A particle in a polyiamond of ten triangles

▲A ▼B ·· ··
▼C ▲D ▼E ▲F
▲G ▼H ▲I ▼J

These equilateral triangles of side 1 are joined along their common edges. Bound the lowest eigenvalue λ₁ of the continuum −∇² with hard walls. How much must be known about the higher levels?

Bounds are rounded outwards (lower ones down, upper ones up), and the tabulated levels μ are rounded down and Ritz values up. Gaps come from the printed bounds.

The area is 5√3/2, so Faber–Krahn gives λ₁ ≥ 4.195. Along the three lattice directions, chord lengths ℓ are at most (3, 2, 2) in C, D, H and I; (2, 2, 2) in E, F and J; (3, 2, 1) in A. Each chord costs at least π²/ℓ², |∇ψ|² is 2/3 of the three squared derivatives' sum, and no triangle, listed or not, has a smaller Σ1/ℓ² than the first, so λ₁ ≥ (2π²/3)(1/9 + 1/4 + 1/4) ≥ 4.020.

Crouzeix–Raviart functions are linear on each triangle and match only at edge midpoints. Their lowest level μ obeys μu = 16u − 4s, where s sums u over the other edges of an edge's two triangles. By Collatz–Wielandt, the largest s/u for any positive u on the 10 inner edges bounds μ from below:

edge | u | s | s/u ≤
AB | 11 | 29 | 2.637
AC | 29 | 11 + 70 = 81 | 2.794
CD | 70 | 29 + 71 + 95 = 195 | 2.786
DE | 71 | 70 + 95 + 34 = 199 | 2.803
DH | 95 | 70 + 71 + 58 + 67 = 266 | 2.800
EF | 34 | 71 + 24 = 95 | 2.795
FJ | 24 | 34 + 33 = 67 | 2.792
GH | 58 | 95 + 67 = 162 | 2.794
HI | 67 | 95 + 58 + 33 = 186 | 2.777
IJ | 33 | 24 + 67 = 91 | 2.758

So μ ≥ 16 − 4×199/71 = 340/71, from DE. Liu's bound 1/λ₁ ≤ 1/μ + (0.1893h)² allows for what such functions miss on triangles of side h. With h = 1 it gives λ₁ ≥ 4.087. From above, take a continuous piecewise linear ψ with these values on the lattice with h = 1/2, where dots lie on the wall:

     ·   ·   ·
   ·   1   ·
 ·   2   ·   ·   ·
   ·   8  14  11   ·
     ·  16  20  11   ·
   ·   8  14  11   ·
 ·   ·   ·   ·   ·

With Σψ² = 1544 and Σψψ′ = 3036 over neighbouring pairs, λ₁ ≤ 32(4632 − 3036)/(4632 + 3036) ≤ 6.661. On finer meshes, the same two methods give:

h | edges | μ | lower | upper | gap/upper | time
1/2 | 50 | 5.532 | 5.270 | 6.651 | 21% | 10 ms
1/4 | 220 | 5.772 | 5.698 | 6.120 | 6.9% | 20 ms
1/8 | 920 | 5.8552 | 5.836 | 5.968 | 2.2% | 30 ms
1/16 | 3760 | 5.883 | 5.878 | 5.923 | 0.76% | 0.2 s (also bounding λ₂ to λ₅)

The finest mesh also proves λ₂ ≥ ρ = 12.5. For a normalized trial state u of energy Λ < ρ and a field σ with div σ = −Λu, let η² = ∫|σ − ∇u|². Lehmann–Goerisch gives 1/λ₁ ≤ 1/Λ + ρη²/(Λ²(ρ − Λ)).

degree | triangles | η² | lower | upper Λ | gap/upper | time
2 | 40 | 0.069 | 5.82 | 5.954 | 2.3% | 10 ms
4 | 40 | 0.0131 | 5.883 | 5.9086 | 0.43% | 20 ms
2 | 96, graded | 0.017 | 5.884 | 5.917 | 0.56% | 20 ms
4 | 152, graded | 6.9×10⁻⁵ | 5.90022 | 5.90036 | 0.0024% | 30 ms

Keep degree 4 without grading, whose lowest Ritz values are 5.909, 12.76, 14.93 and 17.93. With n states, ρ must bound level n + 1 and exceed the n-th of these.

n | source of ρ | ρ | λ₁ ≥ | gap/5.909
1 | two equal discs (Krahn–Szegő) | 8.39 | 5.864 | 0.76%
1 | h = 1/2 | 10.0 | 5.876 | 0.56%
1 | h = 1/4 | 11.7 | 5.882 | 0.46%
1 | h = 1/16 | 12.5 | 5.883 | 0.44%
2 | h = 1/16 | 14.8 | 5.886 | 0.39%
4 | h = 1/16 | 23.9 | 5.891 | 0.30%